13 pairs in 20 levels with a shell gap, with repulsive pairing

A grain has 20 twofold levels at ε₁, …, ε₂₀ = 0, 1, 2, 3, 4, 5, 6, 7, 8, 9, 10, 11, 12, 15, 16, 17, 18, 19, 20, 21. With b_i† creating a pair in level i and n_i = b_i†b_i = 0 or 1, H = Σ 2ε_i n_i − Σ G_ij b_i†b_j, where G_ij = −1 for all i and j. Bound the lowest energy E of 26 electrons that are all paired (77,520 states).

After allowing for any numerical error, bounds are rounded outwards (lower ones down, upper ones up). Gaps come from the printed numbers.

The best single filling of 13 levels gives E ≤ 156 + 13 = 169. Second-order perturbation theory lowers that by 1²/6 + 1²/8 + 1²/8 + 1²/10 + … (91 terms) ≈ 4.482, to 164.518, which the bounds below show to be under E. ⟨H⟩ is linear in the positive matrix P_ij = ⟨b_i†b_j⟩ of trace 13, and a single pair's energies are ≥ 0.34, 2.40, 4.44, 6.47, 8.50, …, so E ≥ 13·0.34 = 4.42. Yang's cap of 13·8/20 = 26/5 on P's eigenvalues gives E ≥ (26/5)·0.34 + (26/5)·2.40 + (13/5)·4.44 ≥ 25.79.

Projected BCS gives E ≤ 166.659 and diagonalization gives E ≤ 166.576, a gain of 2.424 on the single filling, and gaps are shares of that. Minimizing ⟨H⟩ under more and more conditions that every state obeys (⪰ 0 marks a Gram matrix) gives lower bounds:
(1) P ⪰ 0, ⟨n_i⟩ ≤ 1 and Σ⟨n_i⟩ = 13 (210 moments, 60 ms): E ≥ 155.999, gap 436%. This optimum has |P(12,13)| = 0.13, above √((1 − ⟨n₁₂⟩)(1 − ⟨n₁₃⟩)) = √((1 − 1.00)(1 − 1.00)), which (2) forbids.
(2) Holes, ⟨b_i b_j†⟩ ⪰ 0 (210 moments, 70 ms): E ≥ 166.558, gap 0.74%.
(3) Positive density matrices for all 190 sets of two levels (400 moments, 0.5 s): E ≥ 166.558, no gain to these digits.
(4) ⟨n_i n_j⟩ ⪰ 0 and Σ_j ⟨n_i n_j⟩ = 13⟨n_i⟩ (400 moments, 0.5 s): E ≥ 166.558, no gain to these digits.
(5) The 40 matrices ⟨m b_i†b_j + (1 − m) b_j b_i†⟩ ⪰ 0, with m = n_k or 1 − n_k and i, j ≠ k (400 moments, 1 s): E ≥ 166.558, no gain to these digits.
At (5), dropping (2) gives 166.485, (3) gives 166.558 and (4) gives 166.558.

Some of the moments at some of these optima (uncertified), beside the trial states':
optimum | (1) | (2) | (4) | projected BCS | diagonalization
⟨n₁⟩ | 1.00 | 1.00 | 1.00 | 1.00 | 1.00
⟨n₁₀⟩ | 1.00 | 0.99 | 0.99 | 0.99 | 0.99
⟨n₁₁⟩ | 1.00 | 0.99 | 0.99 | 0.99 | 0.99
⟨n₁₂⟩ | 1.00 | 0.99 | 0.99 | 0.99 | 0.99
⟨n₁₃⟩ | 1.00 | 0.98 | 0.98 | 0.99 | 0.98
⟨n₁₄⟩ | 0.00 | 0.02 | 0.02 | 0.01 | 0.02
⟨n₁₅⟩ | 0.00 | 0.01 | 0.01 | 0.01 | 0.01
⟨n₁₆⟩ | 0.00 | 0.01 | 0.01 | 0.01 | 0.01
⟨n₁₇⟩ | 0.00 | 0.01 | 0.01 | 0.01 | 0.01
⟨n₂₀⟩ | 0.00 | 0.01 | 0.01 | 0.01 | 0.01
P(13,1) | −0.06 | 0.01 | 0.01 | 0.005 | 0.01
P(13,12) | −0.13 | 0.01 | 0.01 | 0.01 | 0.01
P(13,14) | 0.00 | −0.08 | −0.08 | −0.05 | −0.08
P(13,15) | 0.00 | −0.06 | −0.06 | −0.05 | −0.06
P(13,20) | 0.00 | −0.03 | −0.03 | −0.03 | −0.03
P's top eigenvalue | 1.13 | 1.14 | 1.14 | 1.12 | 1.13

So E is 166.558 to 166.576, with the lower bound from step (2), whose own certificate isn't printed. Other sectors are bounded by separate runs of step (5) and of the trial states. With levels 13 and 14 blocked by single electrons (energy 12 + 15) and twelve pairs in the rest, the total is 169.132 to 169.142. Breaking that pair changes the energy by 2.556 to 2.584, against 3 without interaction. With levels 12 and 14 blocked by single electrons (energy 11 + 15) and twelve pairs in the rest, the total is 170.107 to 170.119. Breaking that pair changes the energy by 3.531 to 3.561, against 4 without interaction.